Bounds on the charge gap of a C₁₂H₁₂ hydrocarbon with one hexagon in the Hubbard model

The molecule is C₁₂H₁₂, with the SMILES C=CC(C=C)=Cc1ccccc1. Its 12 carbons, numbered in that order, have one π orbital each, and the 12 bonds are 1–2–3–4–5, 6–7–…–12, 3–6 and 7–12. The Hamiltonian is H = −t Σ hᵢⱼ + U Σ nᵢ↑nᵢ↓, where hᵢⱼ = Σσ (c†ᵢσ cⱼσ + h.c.) hops along a bond. Here t = 1 and U = 2, so energies are in units of t.

E(N) is the lowest energy of this finite lattice model with N π electrons and any spin. We bound Δ = E(13) + E(11) − 2E(12), the model's ionization energy less its electron affinity.

Bounds are rounded outwards (lower ones down, upper ones up). Differences and percentages come from the printed numbers.

The Hückel levels are ±2.2005, ±1.8727, ±1.2219, ±1 (twice) and ±0.3972, so 12 free electrons close a shell below a gap of 0.7944. Atom by atom, the frontier orbitals are (0.42, 0.16, −0.35, 0.16, 0.42, −0.47, 0.16, 0.27, −0.06, −0.29, −0.06, 0.27) at −0.3972 and (0.42, −0.16, −0.35, −0.16, 0.42, 0.47, 0.16, −0.27, −0.06, 0.29, −0.06, −0.27) at 0.3972. The graph is bipartite, so particle–hole symmetry gives E(13) = E(11) + 2.

energy | N = 11 | N = 12 | N = 13 | second difference
free electrons | −14.9874 | −15.3846 | −14.9874 | 0.7944
least interaction energy | 0 | 0 | 2 | 2
best determinant found (upper bounds) | −10.039 | −9.422 | −8.039 | 0.766
Lanczos vector (upper bounds) | −10.813 | −10.321 | −8.813 | 1.016

The Lanczos vectors have spins 1/2, 0 and 1/2. To prove Δ > 0, lower bounds on E(11) and E(13) must add up to more than 2×(−10.321) = −20.642. For each N we minimize ⟨H⟩ over moments for which ⟨A†B⟩ is a positive semidefinite matrix and ⟨A†(Σnᵢ − N)⟩ = 0, averaging over the four permutations of the atoms that preserve H, and verify the dual solution in interval arithmetic. For N = 11 and 13 every multiplet has a member with total Sᶻ = ½, so that is fixed too. Rung 0 draws A and B from 1, cᵢσ, nᵢ, nᵢ↑nᵢ↓, cᵢ↑cᵢ↓ and the spins Sᵢ, and each later rung adds a family, all together with adjoints, spin-rotated images and i ↔ j.

rung | added | most moments | seconds | E(11) ≥ | E(12) ≥ | E(13) ≥ | Δ ≥ | Δ ≤
0 | – | 454 | 0.7 | −14.988 | −15.385 | −12.988 | −7.334 | 11.144
1 | nᵢ↓cᵢ↑ on the 12 atoms | 650 | 1.1 | −11.375 | −10.780 | −9.375 | −0.108 | 1.934
2 | Sᶻᵢcⱼ↑ + S⁻ᵢcⱼ↓ on the 12 bonds | 1305 | 5.5 | −11.063 | −10.521 | −9.063 | 0.516 | 1.416
3 | Sᶻᵢcₖ↑ + S⁻ᵢcₖ↓ on the 14 pairs i, k two bonds apart | 2549 | 32 | −10.990 | −10.440 | −8.990 | 0.662 | 1.254
4 | nᵢcⱼ↑ on the 12 bonds | 3884 | 84 | −10.958 | −10.429 | −8.958 | 0.726 | 1.232

Rung 2 is the first to prove Δ > 0. By the last, 12 electrons are favoured over both 11 and 13 for every chemical potential between −10.321 + 10.958 = 0.637 and −8.958 + 10.321 = 1.363. The last brackets on the three energies are 0.145, 0.108 and 0.145 wide, which makes that on Δ 0.506 wide, or 50% of the trial states' |Δ|.

Rung 3 gives these bounds when it is told less about the sector.

rung 3 with | E(11) ≥ | E(12) ≥ | E(13) ≥ | Δ ≥ | Δ ≤
no condition on Sᶻ | −11.041 | −10.440 | −9.041 | 0.560 | 1.254
only ⟨Σnᵢ⟩ = N | −11.041 | −10.440 | −9.041 | 0.560 | 1.254

These are some of the last rung's uncertified moments, with the symmetry-averaged trial states' in brackets.

moment | N = 11 | N = 12 | N = 13
⟨n₁⟩ | 0.900 (0.889) | 1.000 (1.000) | 1.100 (1.111)
⟨n₂⟩ | 0.936 (0.936) | 1.000 (1.000) | 1.064 (1.064)
⟨n₃⟩ | 0.870 (0.858) | 1.000 (1.000) | 1.130 (1.142)
⟨n₆⟩ | 0.837 (0.813) | 1.000 (1.000) | 1.163 (1.187)
⟨n₇⟩ | 0.933 (0.942) | 1.000 (1.000) | 1.067 (1.058)
⟨n₈⟩ | 0.928 (0.935) | 1.000 (1.000) | 1.072 (1.065)
⟨n₉⟩ | 0.957 (0.972) | 1.000 (1.000) | 1.043 (1.028)
Σ⟨nᵢ↑nᵢ↓⟩ | 1.558 (1.684) | 1.980 (2.067) | 2.558 (2.684)

For other values of U rung 3 gives:

U | E(11) | E(12) | E(13) | Δ ≥ | trial Δ | Δ ≤
1 | [−12.748, −12.695] | [−12.655, −12.619] | [−11.748, −11.695] | 0.742 | 0.848 | 0.920
4 | [−8.627, −8.155] | [−7.308, −7.046] | [−4.627, −4.155] | 0.838 | 1.782 | 2.306
8 | [−6.331, −5.619] | [−4.223, −3.986] | [1.669, 2.381] | 3.310 | 4.734 | 5.208
16 | [−4.687, −3.975] | [−2.183, −2.071] | [11.313, 12.025] | 10.768 | 12.192 | 12.416